How low can the lattice energy of rigid-ion ThO₂ be, over all crystal structures?

Ions are modelled as classical hard spheres with central point charges: Th⁴⁺ of radius 1.05 Å and O²⁻ of radius 1.4 Å. Two ions that don't overlap have the energy Z_i Z_j/r, with r in Å, so the unit is e²/(4πε₀ Å), about 14.4 eV. The radii only define a model, which needn't reproduce a real compound. Bound E₀, the infimum of the Ewald energy per formula unit over all periodic arrangements with the composition ThO₂, at any density and with any cell.

Bounds are rounded outwards (lower ones down, upper ones up). Gaps and the bounds on M come from the printed energy bounds.

Onsager spreads each charge over its ion's surface. By Newton's theorem no pair energy changes, and the total with the self-energies Z²/(2R) is a nonnegative field energy. So E₀ ≥ −(16/1.05 + 8/1.4)/2 ≈ −(15.2381 + 5.7143)/2 ≥ −10.48. Shells of like sign may overlap, since that only lowers their repulsion. So the cations' shells can grow by δ if the anions' shrink by δ. The best δ solves 16/(1.05 + δ)² = 8/(1.4 − δ)², and δ = 0.39 gives E₀ ≥ −(16/1.44 + 8/1.01)/2 ≈ −(11.1111 + 7.9208)/2 ≥ −9.52.

The contact distances are Th–Th 2.1, Th–O 2.45, O–O 2.8, and the radius ratio is 0.75. Each structure type (or its antitype) below has its free parameters tuned within a range and is shrunk until ions touch. Only the lowest six of seven types, and their nearest shells, are listed.
type | O around Th | touching, to 0.5% | volume (Å³) | E, at most
fluorite | 8 at 2.45, 24 at 4.69 | Th–O | 45.3 | −8.226
rutile (c/a = 0.71) | 6 at 2.45–2.46, 4 at 4.17 | Th–O | 60.3 | −7.854
anatase (c/a = 2.76) | 6 at 2.45–2.46, 8 at 5.16 | Th–O | 69.8 | −7.834
CdI₂ (c/a = 1.22) | 6 at 2.45, 6 at 4.57 | Th–O | 65.8 | −7.754
ideal cristobalite | 4 at 2.45, 12 at 6.17 | Th–O | 181 | −7.270
cuprite | 4 at 2.45, 12 at 4.69 | Th–O | 90.6 | −7.253
The first is Fm-3m with a = 5.658, Th at (0, 0, 0), O at (1/4, 1/4, 1/4).
The fluorite type lies 1.294 above the better smearing bound. No shells overlap in it, so all of that is field energy.

More generally, replace each pair energy by a smooth h_ij(r) that is no larger beyond contact. If the matrix of Fourier transforms ĥ_ij(k) is positive semidefinite, the sum of h over all pairs and self-pairs is a sum of squares over k, so E₀ ≥ −[h_ThTh(0) + 2h_OO(0)]/2. A semidefinite program takes h_ij as a Gaussian-smoothed pair energy plus a polynomial in r² times a Gaussian, and interval arithmetic verifies it. Its dual is the relaxed optimum, a set of neighbour shells (uncertified, and counted only above 0.02 neighbours) that no crystal need have. Gaps are relative to the best lattice energy found.
method | O touching Th | h_ThTh(0), h_OO(0) | lower bound | gap | seconds (per Gaussian width)
ionic radii | – | 15.238, 2.857 | −10.48 | 27% | –
shifted radii | – | 11.111, 3.960 | −9.52 | 16% | –
degree 3 | 11.2 | 10.479, 3.441 | −8.681 | 5.5% | 0.6
degree 7 | 10.1 | 9.138, 3.912 | −8.481 | 3.1% | 0.5
degree 15 | 9.98 | 9.095, 3.920 | −8.468 | 2.9% | 1.1
degree 23 | 9.97 | 9.09784, 3.91813 | −8.468 | 2.9% | 2.1
So −8.468 ≤ E₀ ≤ −8.226.

nearest shells | relaxed optimum | fluorite type
Th around Th | 13 at 3.74, 12.4 at 5.75 | 12 at 4.00, 6 at 5.66
O around Th | 9.97 at 2.45, 9.63 at 4.21 | 8 at 2.45, 24 at 4.69
O around O | 9.9 at 2.80, 20.4 at 4.42 | 6 at 2.83, 12 at 4.00
Without the hard cores between like charges, the bound falls to −8.517, and the optimum has O–O pairs at 2.70.

Write E = −8M/2.45, so that M is the Madelung constant at the contact distance. The fluorite type has M ≥ 2.519, and no arrangement of these ions has M > 2.594.